Ground state of 13 particles with the logarithmic repulsion −ln r on an open cylinder

13 identical classical particles lie on the cylinder ρ = 1, 0 ≤ z ≤ 2 (ρ is the distance from the z axis). Each of the 78 pairs adds v = −ln r, with r the straight-line distance. Enclose the lowest energy E₀ over all configurations.

Bounds are rounded outwards (lower ones down, upper ones up). Gaps come from the printed bounds.

The tangent in r² at r = 2.08 gives v ≥ −0.23237 − 0.11557r² (rounded outwards). All points lie in a ball of squared radius 2, so Σ_pairs r² ≤ 338, and E₀ ≥ −57.19. A regular 13-gon at ρ = 1 has the distances 0.479, 0.929, 1.326, 1.646, 1.87, 1.985. Unrounded, they give v = 0.737, 0.0732, −0.282, −0.498, −0.626, −0.686, so E₀ ≤ −16.6.

The best of 600 numerical descents (point group C1), with its particles grouped by place on the meridian, and with distances and energies from the unrounded positions:
particles | ρ | z | azimuths φ (°) | nearest r | Σv within
6 | 1 | 0 | 22 82 142 202 262 322 | 1 | −5.375278
7 | 1 | 2 | 0 51 103 154 206 257 309 | 0.868 | −6.810686
Pairs between rows add −37.017691. The total, verified and rounded up, gives E₀ ≤ −49.20365.

Let K(x, x′) = Σ_m K_m(s, s′) cos m(φ − φ′), s being the place on the meridian. If each K_m is a positive semidefinite form in a few functions of s, then Σ_ij K, with i = j included, is a sum of squares. Subtracting it and sharing the one-body terms among the pairs gives E₀ ≥ 78 min [v − 2K(x, x′) + W(x) + W(x′)] with W = −K(x, x)/12. With functions adapted to the trial configuration above, a semidefinite program picks K at sampled positions, and the minimum is then bounded rigorously on small cells that cover all positions. Its dual, the relaxed optimum, is a pair distribution that no configuration need have. The table gives its (uncertified) particle count and mean z in zones cut midway between the rows above. Gaps are relative to 13a|v′(a)| = 13.0, with a = 0.868 the median nearest distance.
functions for m = 0, 1, … | relaxed optimum | lower bound | gap | seconds
3 2 1 | 6.52 at ≈0, 6.48 at 2 | −52.27 | 24% | 5.1
4 3 2 1 | 6.5 at ≈0, 6.5 at 2 | −50.34 | 8.7% | 6.9
5 4 4 3 2 1 | 6.5 at ≈0, 6.5 at 2 | −49.436 | 1.8% | 8.0
7 6 5 5 4 4 3 2 | 6.5 at ≈0, 6.5 at 2 | −49.401 | 1.5% | 7.3
9 8 8 7 7 7 6 5 4 3 2 | 6.5 at ≈0, 6.5 at 2 | −49.39541 | 1.5% | 6.6

A harmonic costs nothing on a thin ring where its own sum vanishes. On the trial's largest row, the unrounded angles give Σ_ij cos m(φ − φ′) = 4×10⁻⁸, 0, 0, 0, 0, 1×10⁻⁶, 49, 2×10⁻⁶, 0, 0 for m = 1 to 10. Of the best kernel's gap of 0.19176 (with shares from unrounded values), 95% is the trial's Σ_ij K, led by m = 0 (95%). Passing from sampled positions to whole cells loses under 1%, and the rest is pairs above the minimum.

The number n of particles with z < 1 is 6 in the trial and 6.5 in the best kernel's relaxed optimum. Once n is fixed, pairs with two, one or no particles there can have separate minima. For n = 6 a new kernel gives 15 × (−0.70826561) + 42 × (−0.63283941) + 21 × (−0.57147056) ≥ −49.20413. One more kernel is made for n = 0 to 5 together and one for n = 7 to 13 together (19 s in all), and each n takes the best bound from any kernel, the earlier ones included:
n | E, at least
0 to 3 | −44.87796
4 | −46.08379
5 | −47.68836
6 | −49.20413
7 | −49.20419
8 | −48.41622
9 to 13 | −47.68130
Bounds above −49.20365 rule out all but n = 6 and 7 for a ground state. In all, −49.20419 ≤ E₀ ≤ −49.20365, a gap of 0.0042% against the tangent's 61%.